# Completing a square for each off-diagonal term: one empty orbital and two lone pairs of the singlet C[C]F

The singlet C₂H₃F (SMILES C[C]F, with its heavy atoms numbered from the left). We keep 4 electrons in 3 localized RHF/def2-SVP orbitals, and freeze the other 20. Filled in the mean field: 1 = p(F), 2 = sp(C2). Empty: 3 = p(C2).

H = Σ h_pq E_pq + ½ Σ (pq|rs) (E_pq E_rs − δ_qr E_ps), where E_pq = a†_p↑ a_q↑ + a†_p↓ a_q↓. It is defined by these rounded integrals, in units of 10 millihartree, with h_pq = h_qp and (pq|rs) = (qp|rs) = (rs|pq). Any others are zero.
h11 = −216, h22 = −176, h33 = −159, h13 = 5
(11|11) = 83, (11|22) = 32, (11|33) = 41, (22|22) = 65, (22|33) = 54, (33|33) = 59
(13|13) = 6, (23|23) = 8
(11|13) = −14, (22|13) = 5, (33|13) = 5
(12|23) = 2

Proved bounds are rounded outwards, the gaps between them come from the printed numbers, and a number after “at most” is rounded up. Means, estimates and other approximate numbers below are rounded one at a time, so a list of them can miss its exact total in the last digit, and one that shows as zero may just be small. The bounds and gains that are used to compare choices come from unrounded coefficients, so a proof with rounded ones can differ from them. Choices that are combined are tuned again together, so their gains do not simply add.

The aim is to bound the lowest energy E with two up and two down electrons from below, by using the Cauchy–Schwarz inequality to trade every term that moves electrons for terms that only count them.

## A trial state

H is small enough to diagonalize numerically, so we use the ground state and its energy to choose a short trial state, allowing up to nine configurations and 30 determinants in all. For an upper bound, mix these configurations, where |↑2↓⟩ means a†_1↑ a†_2↑ a†_2↓ a†_3↓ acting on the vacuum, and so on:
φ1 = |220⟩
φ2 = |202⟩
φ3 = |022⟩
φ4 = |↑2↓⟩ − |↓2↑⟩
The determinant |220⟩ has the energy −2·216 − 2·176 + 83 + 65 + 4·32 = −508. By the Slater–Condon rules, the lower triangle of ⟨φi|H + 508|φj⟩ is
φ1: 0
φ2: 8, 52
φ3: 6, 0, 162
φ4: −2, −4, 36, 114
Take ψ = 50 φ1 − 7 φ2 − 2 φ3 + φ4. Then ⟨ψ|H + 508|ψ⟩ = −3778 and ⟨ψ|ψ⟩ = 2555, so E ≤ −508 − 3778/2555 ≤ −509.47.

## The terms to pay for

Write a1 = a_1↑ and b1 = a_1↓, x1 = a1†a1 and y1 = b1†b1 for their occupations, x1′ = 1 − x1, and so on. Let D be the part of H that is diagonal in these occupations. The ground state can be taken even or odd under reversing all spins. Then a term and its mirror image have the same mean, so we add their coefficients, and we average over each determinant and its mirror image. Measured from −508, D has the values
|220⟩ 0, |2↑↓⟩ 18, |↑2↓⟩ 51, |202⟩ 52, |↑↓2⟩ 65, |022⟩ 162

The amplitude of a single hop can depend on the other occupations. Wherever the hop can act, we can rewrite it by using x + x′ = 1 and the fixed numbers of electrons: the x′ add up to 1 and the y′ add up to 1. We choose the form whose pieces will be cheapest, which usually means factors that are rarely 1 in ψ:
a3†a1: 10 − 28 y1 + 6 x2 + 10 y2 + 10 y3 becomes 36 y1′ − 2 y2′ − 2 y3′

The rest of H is then Σ t (X + X†), with these terms.

| term | X | t | 2t ⟨X⟩ in ψ |
| --- | --- | --- | --- |
| 1 | a1†b3†b2a2 | 4 | 0.02 |
| 2 | a1†b3†b1a3 | 6 | 0.00 |
| 3 | a2†b3†b2a1 | 4 | 0.00 |
| 4 | a2†b3†b2a3 | 8 | 0.00 |
| 5 | a3†b3†b1a1 | 6 | −0.47 |
| 6 | a3†b3†b2a2 | 8 | −2.19 |
| 7 | y1′a3†a1 | 36 | −0.06 |
| 8 | y2′a3†a1 | −2 | 0.00 |
| 9 | y3′a3†a1 | −2 | −0.08 |

## Choosing how to factor each term

If X = ±A†B, and α and β are positive with αβ ≥ t², then
α A†A + β B†B + t (X + X†) = (αA ± tB)†(αA ± tB)/α + (β − t²/α) B†B ≥ 0.
So the term can be traded for −α A†A − β B†B, which is diagonal. In a state where these two have the means p and q, the best ratio is α/β = q/p, and the trade costs 2|t| √(pq). We want the factoring with the smallest pq, among those with at most two fermion operators in each factor. To estimate p and q, use ψ, adding 0.001 to the probability of every determinant, without normalizing again, so that none is free.

Term 1, a1†b3†b2a2:
(b3a1)†(b2a2): ⟨x1y3⟩ ≈ 0.0236 and ⟨x2y2⟩ ≈ 0.9848, which costs about 1.22
−(b2†a1)†(b3†a2): ⟨x1y2′⟩ ≈ 0.021 and ⟨x2y3′⟩ ≈ 0.981, which costs about 1.15
(a2†a1)†(b3†b2): ⟨x1x2′⟩ ≈ 0.022 and ⟨y2y3′⟩ ≈ 0.982, which costs about 1.18
(b2†b3)†(a1†a2): ⟨y2′y3⟩ ≈ 0.022 and ⟨x1′x2⟩ ≈ 0.005, which costs about 0.08
−(a2†b3)†(a1†b2): ⟨x2′y3⟩ ≈ 0.021 and ⟨x1′y2⟩ ≈ 0.004, which costs about 0.07
(a2†b2†)†(a1†b3†): ⟨x2′y2′⟩ ≈ 0.020 and ⟨x1′y3′⟩ ≈ 0.001, which costs about 0.04
Take (a2†b2†)†(a1†b3†).

Term 4, a2†b3†b2a3:
(b3a2)†(b2a3): ⟨x2y3⟩ ≈ 0.006 and ⟨x3y2⟩ ≈ 0.006, which costs about 0.10
−(b2†a2)†(b3†a3): ⟨x2y2′⟩ ≈ 0.002 and ⟨x3y3′⟩ ≈ 0.002, which costs about 0.03
(a3†a2)†(b3†b2): ⟨x2x3′⟩ ≈ 0.982 and ⟨y2y3′⟩ ≈ 0.982, which costs about 15.71
(b2†b3)†(a2†a3): ⟨y2′y3⟩ ≈ 0.022 and ⟨x2′x3⟩ ≈ 0.022, which costs about 0.35
−(a3†b3)†(a2†b2): ⟨x3′y3⟩ ≈ 0.002 and ⟨x2′y2⟩ ≈ 0.002, which costs about 0.03
(a3†b2†)†(a2†b3†): ⟨x3′y2′⟩ ≈ 0.001 and ⟨x2′y3′⟩ ≈ 0.001, which costs about 0.02
Take (a3†b2†)†(a2†b3†).

Term 6, a3†b3†b2a2:
(b3a3)†(b2a2): ⟨x3y3⟩ ≈ 0.0247 and ⟨x2y2⟩ ≈ 0.9848, which costs about 2.50
−(b2†a3)†(b3†a2): ⟨x3y2′⟩ ≈ 0.0212 and ⟨x2y3′⟩ ≈ 0.9809, which costs about 2.31
(a2†a3)†(b3†b2): ⟨x2′x3⟩ ≈ 0.0222 and ⟨y2y3′⟩ ≈ 0.9819, which costs about 2.36
(b2†b3)†(a3†a2): ⟨y2′y3⟩ ≈ 0.0222 and ⟨x2x3′⟩ ≈ 0.9819, which costs about 2.36
−(a2†b3)†(a3†b2): ⟨x2′y3⟩ ≈ 0.0212 and ⟨x3′y2⟩ ≈ 0.9809, which costs about 2.31
(a2†b2†)†(a3†b3†): ⟨x2′y2′⟩ ≈ 0.0202 and ⟨x3′y3′⟩ ≈ 0.9795, which costs about 2.25
Take (a2†b2†)†(a3†b3†).

Term 7, y1′a3†a1:
(b1†a3)†(b1†a1): ⟨x3y1′⟩ ≈ 0.0036 and ⟨x1y1′⟩ ≈ 0.0024, which costs about 0.21
−(a1†b1†)†(a3†b1†): ⟨x1′y1′⟩ ≈ 0.0026 and ⟨x3′y1′⟩ ≈ 0.0014, which costs about 0.14
(y1′)†(a3†a1): ⟨y1′⟩ ≈ 0.00496 and ⟨x1x3′⟩ ≈ 0.98186, which costs about 5.02
(a1†a3)†(y1′): ⟨x1′x3⟩ ≈ 0.005 and ⟨y1′⟩ ≈ 0.005, which costs about 0.36
Take −(a1†b1†)†(a3†b1†).

## Balancing the squares

Factor the other terms by the same rule. The bound will be the lowest value of what is left of D, so no determinant may be lowered too far. Each proof is tuned with a small margin for rounding and a slight preference for small α and β, which can lower its bound a little. With the ratios that suit ψ, |↑2↓⟩ would be left at about −13.6. Shifting the ratios numerically, to make the lowest value as high as possible, gives these.

| term | t | X | α A†A | β B†B | slack in ψ |
| --- | --- | --- | --- | --- | --- |
| 1 | 4 | (a2†b2†)†(a1†b3†) | 1.22 x2′y2′ | 13.2 x1′y3′ | 0.05 |
| 2 | 6 | (a3†b1†)†(a1†b3†) | 6 x3′y1′ | 6 x1′y3′ | 0.01 |
| 3 | 4 | (a1†b2†)†(a2†b3†) | 4 x1′y2′ | 4 x2′y3′ | 0.00 |
| 4 | 8 | (a3†b2†)†(a2†b3†) | 8 x3′y2′ | 8 x2′y3′ | 0.00 |
| 5 | 6 | (a1†b1†)†(a3†b3†) | 127 x1′y1′ | 0.29 x3′y3′ | 0.01 |
| 6 | 8 | (a2†b2†)†(a3†b3†) | 52.2 x2′y2′ | 1.23 x3′y3′ | 0.01 |
| 7 | 36 | −(a1†b1†)†(a3†b1†) | 35.51 x1′y1′ | 36.5 x3′y1′ | 0.01 |
| 8 | −2 | −(a1†b2†)†(a3†b2†) | 2 x1′y2′ | 2 x3′y2′ | 0.00 |
| 9 | −2 | −(a1†b3†)†(a3†b3†) | 43 x1′y3′ | 0.1 x3′y3′ | 0.04 |

What is left of D is
|220⟩ −1.62, |2↑↓⟩ 7, |↑2↓⟩ −1.35, |202⟩ −1.42, |↑↓2⟩ 62, |022⟩ −0.51
Its lowest value gives E ≥ −508 − 1.62 = −509.62. That is at most 0.15 below the upper bound. The slacks in the table account for 0.13, and determinants that are left above the lowest for 0.01. Rounding accounts for the remaining 0.01.

## Looking for better squares

No ratios can do much better with these squares, because they can't rule out a mixture of determinants with about these probabilities, each including its mirror image, in which the terms lower the energy by as much as the squares allow:
|220⟩ 0.971, |↑2↓⟩ 0.0041, |202⟩ 0.023, |022⟩ 0.0021
These are rounded, and any under 0.000001 are left out, so they may not add up to exactly 1.

A new square can help only if it rules that mixture out.
- Another factoring can help only if its pq is smaller for the mixture.
- Putting 1 = a†a + aa† between A† and B, for any spin orbital, gives factors with one more fermion operator, which lower fewer determinants.
- A square of two products lets its term lower the energy, whatever its sign in ψ. If the term doesn't really lower the energy, add a third product that cancels the other two on ψ. Its cross terms change other terms' coefficients.

For each term, we scan all the other factorings, and all the ways to insert 1 just once in its present factoring, to find which cost least for the mixture. We also scan the terms' factors for a third product that cancels well. The candidates are the most promising few of each kind, judged by their costs and by the terms' signs in ψ.

With the best unrounded ratios, the squares so far give about −509.59. Here are the candidates that the scan picks, with costs from the unrounded probabilities, and each with the rise from that when all the ratios are balanced again (computed, not proved).
1. Square a2†b2† + a1†b3† + 0.16 a3†b3† for term 1. That term's full cost for the mixture is 0.05, and it contributes 0.02 in ψ. Rise: 0.08.
2. Factor some of term 2 as −(b1†a1)†(b3†a3). Its cost for the mixture goes from 0.02 to 0.02. Rise: 0.00.
3. Square a3†b1† + a1†b3† − a1†b1† for term 2. That term's full cost for the mixture is 0.02, and it contributes 0.00 in ψ. Rise: 0.03.
4. Factor some of term 3 as −(a1†b3)†(a2†b2). Its cost for the mixture goes from 0.00 to 0.00. Rise: 0.00.
5. Square a1†b1† − a3†b1† − a1†b3† for term 7. That term's full cost for the mixture is 0.15, and it contributes −0.06 in ψ. Rise: 0.03.
We add them in turn, largest rise first, and keep up to four that each gain more than 0.03 plus 6% of the gap to the upper bound, both alone and on top of those already kept. If together they close less than 15% of that gap, we keep none.
Take candidate 1, for a bound of about −509.51.

We scan again, and try four candidates, but none adds enough to keep. The best would raise the bound by about 0.02 (computed, not proved).

## The improved proof

With |A|² = A†A, subtract
4|a2†b2† + a1†b3† + 0.16 a3†b3†|², which takes 4 x2′y2′ + 4 x1′y3′ + 0.1024 x3′y3′ from D
That leaves t = 0 for term 1, t = 7.36 for term 6 and t = −1.36 for term 9.

| term | t | X | α A†A | β B†B | slack in ψ |
| --- | --- | --- | --- | --- | --- |
| 2 | 6 | (a3†b1†)†(a1†b3†) | 6 x3′y1′ | 6 x1′y3′ | 0.01 |
| 3 | 4 | (a1†b2†)†(a2†b3†) | 4 x1′y2′ | 4 x2′y3′ | 0.00 |
| 4 | 8 | (a3†b2†)†(a2†b3†) | 8 x3′y2′ | 8 x2′y3′ | 0.00 |
| 5 | 6 | (a1†b1†)†(a3†b3†) | 135 x1′y1′ | 0.27 x3′y3′ | 0.01 |
| 6 | 7.36 | (a2†b2†)†(a3†b3†) | 49.3 x2′y2′ | 1.1 x3′y3′ | 0.01 |
| 7 | 36 | −(a1†b1†)†(a3†b1†) | 27.12 x1′y1′ | 47.8 x3′y1′ | 0.00 |
| 8 | −2 | −(a1†b2†)†(a3†b2†) | 2 x1′y2′ | 2 x3′y2′ | 0.00 |
| 9 | −1.36 | −(a1†b3†)†(a3†b3†) | 40 x1′y3′ | 0.05 x3′y3′ | 0.01 |

What is left of D is
|220⟩ −1.5224, |2↑↓⟩ 7, |↑2↓⟩ −0.9, |202⟩ −1.3, |↑↓2⟩ 62, |022⟩ −0.12
Its lowest value gives E ≥ −508 − 1.5224 = −509.5224. That is at most 0.06 below the upper bound. The slacks in the table account for 0.04, the squares of three products for 0.00, and determinants that are left above the lowest for 0.01. Rounding accounts for the remaining 0.01.

## Result

So, rounding outwards, −509.53 ≤ E ≤ −509.47 is proved for this Hamiltonian. The window is 0.06 wide (about 0.60 millihartree), against the 1.47 by which the upper bound lies below the lowest determinant. Diagonalizing in floating point gives E ≈ −509.48, which isn't part of the proof.

# The same method for the out-of-plane π electrons of thioketene

Thioketene (C₂H₂S, SMILES C=C=S, with its heavy atoms numbered from the left). Bond lengths in Å: C1–C2 1.29. We keep 4 electrons in 3 atom-centred combinations of RHF/6-31G orbitals, and freeze the other 26. They are 1 = p(C1), 2 = p(C2), 3 = p(S).

H = Σ h_pq E_pq + ½ Σ (pq|rs) (E_pq E_rs − δ_qr E_ps), where E_pq = a†_p↑ a_q↑ + a†_p↓ a_q↓. It is defined by these rounded integrals, in units of 10 millihartree, with h_pq = h_qp and (pq|rs) = (qp|rs) = (rs|pq). Any others are zero.
h11 = −112, h22 = −137, h33 = −126, h12 = −14, h13 = 2, h23 = −12
(11|11) = 61, (11|22) = 34, (11|33) = 17, (22|22) = 65, (22|33) = 29, (33|33) = 48
(12|12) = 1
(11|12) = −1, (11|13) = 1, (11|23) = −1, (22|12) = −1

The aim is to bound the lowest energy E with two up and two down electrons from below, by using the Cauchy–Schwarz inequality to trade every term that moves electrons for terms that only count them.

## A trial state

H is small enough to diagonalize numerically, so we use the ground state and its energy to choose a short trial state, allowing up to nine configurations and 30 determinants in all. For an upper bound, mix these configurations, where |↑↓2⟩ means a†_1↑ a†_2↓ a†_3↑ a†_3↓ acting on the vacuum, and so on:
φ1 = |↑↓2⟩ − |↓↑2⟩
φ2 = |202⟩
φ3 = |022⟩
φ4 = |↑2↓⟩ − |↓2↑⟩
φ5 = |2↑↓⟩ − |2↓↑⟩
φ6 = |220⟩
The determinant |↑↓2⟩ has the energy −112 − 137 − 2·126 + 48 + 34 + 2·17 + 2·29 = −327. By the Slater–Condon rules, the lower triangle of ⟨φi|H + 327|φj⟩ is
φ1: 2
φ2: −30, 28
φ3: −30, 1, 30
φ4: 26, 0, 4, 44
φ5: −6, −28, 0, 32, 62
φ6: 0, 0, 0, 6, −28, 89
Take ψ = 50 φ1 + 38 φ2 + 28 φ3 − 22 φ4 + 20 φ5 + 6 φ6. Then ⟨ψ|H + 327|ψ⟩ = −230772 and ⟨ψ|ψ⟩ = 9032, so E ≤ −327 − 230772/9032 ≤ −352.55.

## The terms to pay for

The ground state can be taken even or odd under reversing all spins. Then a term and its mirror image have the same mean, so we add their coefficients, and we average over each determinant and its mirror image. Measured from −327, D has the values
|↑↓2⟩ 0, |↑2↓⟩ 22, |202⟩ 28, |022⟩ 30, |2↑↓⟩ 31, |220⟩ 89

The amplitude of a single hop can depend on the other occupations. Wherever the hop can act, we can rewrite it by using x + x′ = 1 and the fixed numbers of electrons: the x′ add up to 1 and the y′ add up to 1. We choose the form whose pieces will be cheapest, which usually means factors that are rarely 1 in ψ:
a2†a1: −28 − 2 y1 − 2 y2 becomes −30 y1′ − 30 y2′ − 32 y3′
a3†a1: 4 + 2 y1 becomes 4 y1′ + 6 y2′ + 6 y3′
a3†a2: −24 − 2 x1 − 2 y1 becomes −26 y1′ − 28 y2′ − 28 y3′

The rest of H is then Σ t (X + X†), with these terms.

| term | X | t | 2t ⟨X⟩ in ψ |
| --- | --- | --- | --- |
| 1 | a1†b2†b1a2 | 1 | 0.55 |
| 2 | a2†b2†b1a1 | 1 | 0.24 |
| 3 | y1′a2†a1 | −30 | −9.30 |
| 4 | y2′a2†a1 | −30 | −12.62 |
| 5 | y3′a2†a1 | −32 | −3.12 |
| 6 | y1′a3†a1 | 4 | −0.55 |
| 7 | y2′a3†a1 | 6 | −1.33 |
| 8 | y3′a3†a1 | 6 | −0.18 |
| 9 | y1′a3†a2 | −26 | −6.33 |
| 10 | y2′a3†a2 | −28 | −4.71 |
| 11 | y3′a3†a2 | −28 | −0.74 |

## Choosing how to factor each term

Term 1, a1†b2†b1a2:
(b2a1)†(b1a2): ⟨x1y2⟩ ≈ 0.383 and ⟨x2y1⟩ ≈ 0.383, which costs about 0.77
−(b1†a1)†(b2†a2): ⟨x1y1′⟩ ≈ 0.3324 and ⟨x2y2′⟩ ≈ 0.3231, which costs about 0.66
(a2†a1)†(b2†b1): ⟨x1x2′⟩ ≈ 0.484 and ⟨y1y2′⟩ ≈ 0.484, which costs about 0.97
(b1†b2)†(a1†a2): ⟨y1′y2⟩ ≈ 0.420 and ⟨x1′x2⟩ ≈ 0.420, which costs about 0.84
−(a2†b2)†(a1†b1): ⟨x2′y2⟩ ≈ 0.3231 and ⟨x1′y1⟩ ≈ 0.3324, which costs about 0.66
(a2†b1†)†(a1†b2†): ⟨x2′y1′⟩ ≈ 0.278 and ⟨x1′y2′⟩ ≈ 0.278, which costs about 0.56
Take (a2†b1†)†(a1†b2†).

Term 3, y1′a2†a1:
(b1†a2)†(b1†a1): ⟨x2y1′⟩ ≈ 0.1424 and ⟨x1y1′⟩ ≈ 0.3324, which costs about 13.05
−(a1†b1†)†(a2†b1†): ⟨x1′y1′⟩ ≈ 0.0878 and ⟨x2′y1′⟩ ≈ 0.2778, which costs about 9.37
(y1′)†(a2†a1): ⟨y1′⟩ ≈ 0.4202 and ⟨x1x2′⟩ ≈ 0.4840, which costs about 27.06
(a1†a2)†(y1′): ⟨x1′x2⟩ ≈ 0.4202 and ⟨y1′⟩ ≈ 0.4202, which costs about 25.21
Take −(a1†b1†)†(a2†b1†).

Term 4, y2′a2†a1:
(b2†a2)†(b2†a1): ⟨x2y2′⟩ ≈ 0.3231 and ⟨x1y2′⟩ ≈ 0.2062, which costs about 15.49
−(a1†b2†)†(a2†b2†): ⟨x1′y2′⟩ ≈ 0.27779 and ⟨x2′y2′⟩ ≈ 0.16088, which costs about 12.68
(y2′)†(a2†a1): ⟨y2′⟩ ≈ 0.484 and ⟨x1x2′⟩ ≈ 0.484, which costs about 29.04
(a1†a2)†(y2′): ⟨x1′x2⟩ ≈ 0.4202 and ⟨y2′⟩ ≈ 0.4840, which costs about 27.06
Take −(a1†b2†)†(a2†b2†).

Term 9, y1′a3†a2:
(b1†a3)†(b1†a2): ⟨x3y1′⟩ ≈ 0.3656 and ⟨x2y1′⟩ ≈ 0.1424, which costs about 11.86
−(a2†b1†)†(a3†b1†): ⟨x2′y1′⟩ ≈ 0.2778 and ⟨x3′y1′⟩ ≈ 0.0546, which costs about 6.40
(y1′)†(a3†a2): ⟨y1′⟩ ≈ 0.420 and ⟨x2x3′⟩ ≈ 0.105, which costs about 10.92
(a2†a3)†(y1′): ⟨x2′x3⟩ ≈ 0.484 and ⟨y1′⟩ ≈ 0.420, which costs about 23.45
Take −(a2†b1†)†(a3†b1†).

Term 11, y3′a3†a2:
(b3†a3)†(b3†a2): ⟨x3y3′⟩ ≈ 0.0999 and ⟨x2y3′⟩ ≈ 0.0596, which costs about 4.32
−(a2†b3†)†(a3†b3†): ⟨x2′y3′⟩ ≈ 0.045 and ⟨x3′y3′⟩ ≈ 0.005, which costs about 0.84
(y3′)†(a3†a2): ⟨y3′⟩ ≈ 0.1049 and ⟨x2x3′⟩ ≈ 0.1049, which costs about 5.87
(a2†a3)†(y3′): ⟨x2′x3⟩ ≈ 0.484 and ⟨y3′⟩ ≈ 0.105, which costs about 12.62
Take −(a2†b3†)†(a3†b3†).

## Balancing the squares

Factor the other terms by the same rule. With the ratios that suit ψ, |022⟩ would be left at about −27.9. Shifting the ratios numerically, to make the lowest value as high as possible, gives these.

| term | t | X | α A†A | β B†B | slack in ψ |
| --- | --- | --- | --- | --- | --- |
| 1 | 1 | (a2†b1†)†(a1†b2†) | x2′y1′ | x1′y2′ | 1.11 |
| 2 | 1 | (a1†b1†)†(a2†b2†) | 1.3 x1′y1′ | 0.77 x2′y2′ | 0.47 |
| 3 | −30 | −(a1†b1†)†(a2†b1†) | 52.8 x1′y1′ | 17.05 x2′y1′ | 0.00 |
| 4 | −30 | −(a1†b2†)†(a2†b2†) | 22.34 x1′y2′ | 40.3 x2′y2′ | 0.00 |
| 5 | −32 | −(a1†b3†)†(a2†b3†) | 28.69 x1′y3′ | 35.7 x2′y3′ | 0.00 |
| 6 | 4 | −(a1†b1†)†(a3†b1†) | 2.94 x1′y1′ | 5.46 x3′y1′ | 0.00 |
| 7 | 6 | −(a1†b2†)†(a3†b2†) | 2.24 x1′y2′ | 16.1 x3′y2′ | 0.00 |
| 8 | 6 | −(a1†b3†)†(a3†b3†) | 1.62 x1′y3′ | 22.3 x3′y3′ | 0.00 |
| 9 | −26 | −(a2†b1†)†(a3†b1†) | 10.82 x2′y1′ | 62.5 x3′y1′ | 0.01 |
| 10 | −28 | −(a2†b2†)†(a3†b2†) | 14.03 x2′y2′ | 55.9 x3′y2′ | 0.01 |
| 11 | −28 | −(a2†b3†)†(a3†b3†) | 8.39 x2′y3′ | 93.5 x3′y3′ | 0.00 |

What is left of D is
|↑↓2⟩ −27.225, |↑2↓⟩ −27.135, |202⟩ −27.1, |022⟩ −27.04, |2↑↓⟩ −27.045, |220⟩ −26.8
Its lowest value gives E ≥ −327 − 27.225 = −354.225. That is at most 1.68 below the upper bound. The slacks in the table account for 1.60, and determinants that are left above the lowest for 0.06. Rounding accounts for the remaining 0.02.

## Looking for better squares

No ratios can do much better with these squares, because they can't rule out a mixture of determinants with about these probabilities, each including its mirror image, in which the terms lower the energy by as much as the squares allow:
|↑↓2⟩ 0.570, |↑2↓⟩ 0.098, |202⟩ 0.157, |022⟩ 0.092, |2↑↓⟩ 0.079, |220⟩ 0.0035
These are rounded, and any under 0.000001 are left out, so they may not add up to exactly 1.

With the best unrounded ratios, the squares so far give about −354.16. Here are the candidates that the scan picks, with costs from the unrounded probabilities, and each with the rise from that when all the ratios are balanced again (computed, not proved).
1. Factor some of term 1 as −(b1†a1)†(b2†a2). Its cost for the mixture goes from 0.57 to 0.66. Rise: 0.00.
2. Factor some of term 2 as −(b1†a2)†(b2†a1). Its cost for the mixture goes from 0.24 to 0.33. Rise: 0.00.
3. Square a1†b1† + a2†b1† − 0.44 a1†b2† for term 3. That term's full cost for the mixture is 9.70, and it contributes −9.30 in ψ. Rise: 0.00.
4. Square a1†b2† + a2†b2† + 0.43 a1†b1† for term 4. That term's full cost for the mixture is 12.71, and it contributes −12.62 in ψ. Rise: 0.47.
5. Square a2†b1† + a3†b1† + a1†b1† for term 9. That term's full cost for the mixture is 6.16, and it contributes −6.33 in ψ. Rise: 0.00.
Take candidate 4, for a bound of about −353.69.

We scan again, and try five candidates, but none raises the bound by as much as 0.01 (computed, not proved).

## The improved proof

With |A|² = A†A, subtract
2.3|a1†b2† + a2†b2† + 0.43 a1†b1†|², which takes 2.3 x1′y2′ + 2.3 x2′y2′ + 0.42527 x1′y1′ from D
That leaves t = 0.011 for term 2, t = −29.011 for term 3 and t = −27.7 for term 4.

| term | t | X | α A†A | β B†B | slack in ψ |
| --- | --- | --- | --- | --- | --- |
| 1 | 1 | (a2†b1†)†(a1†b2†) | x2′y1′ | x1′y2′ | 1.11 |
| 2 | 0.011 | (a1†b1†)†(a2†b2†) | 0.011 x1′y1′ | 0.02 x2′y2′ | 0.01 |
| 3 | −29.011 | −(a1†b1†)†(a2†b1†) | 53.1 x1′y1′ | 15.86 x2′y1′ | 0.01 |
| 4 | −27.7 | −(a1†b2†)†(a2†b2†) | 20.2 x1′y2′ | 38 x2′y2′ | 0.01 |
| 5 | −32 | −(a1†b3†)†(a2†b3†) | 28.53 x1′y3′ | 35.9 x2′y3′ | 0.00 |
| 6 | 4 | −(a1†b1†)†(a3†b1†) | 3.08 x1′y1′ | 5.21 x3′y1′ | 0.00 |
| 7 | 6 | −(a1†b2†)†(a3†b2†) | 2.24 x1′y2′ | 16.1 x3′y2′ | 0.00 |
| 8 | 6 | −(a1†b3†)†(a3†b3†) | 1.61 x1′y3′ | 22.4 x3′y3′ | 0.00 |
| 9 | −26 | −(a2†b1†)†(a3†b1†) | 10.91 x2′y1′ | 62 x3′y1′ | 0.01 |
| 10 | −28 | −(a2†b2†)†(a3†b2†) | 14.34 x2′y2′ | 54.7 x3′y2′ | 0.00 |
| 11 | −28 | −(a2†b3†)†(a3†b3†) | 8.44 x2′y3′ | 93 x3′y3′ | 0.00 |

What is left of D is
|↑↓2⟩ −26.755, |↑2↓⟩ −26.675, |202⟩ −26.66, |022⟩ −26.61627, |2↑↓⟩ −26.57, |220⟩ −26.4
Its lowest value gives E ≥ −327 − 26.755 = −353.755. That is at most 1.21 below the upper bound. The slacks in the table account for 1.15, the squares of three products for 0.00, and determinants that are left above the lowest for 0.05. Rounding accounts for the remaining 0.01.

## Result

So, rounding outwards, −353.76 ≤ E ≤ −352.55 is proved for this Hamiltonian. The window is 1.21 wide (about 12 millihartree), against the 25.55 by which the upper bound lies below the lowest determinant. Diagonalizing in floating point gives E ≈ −352.55, which isn't part of the proof.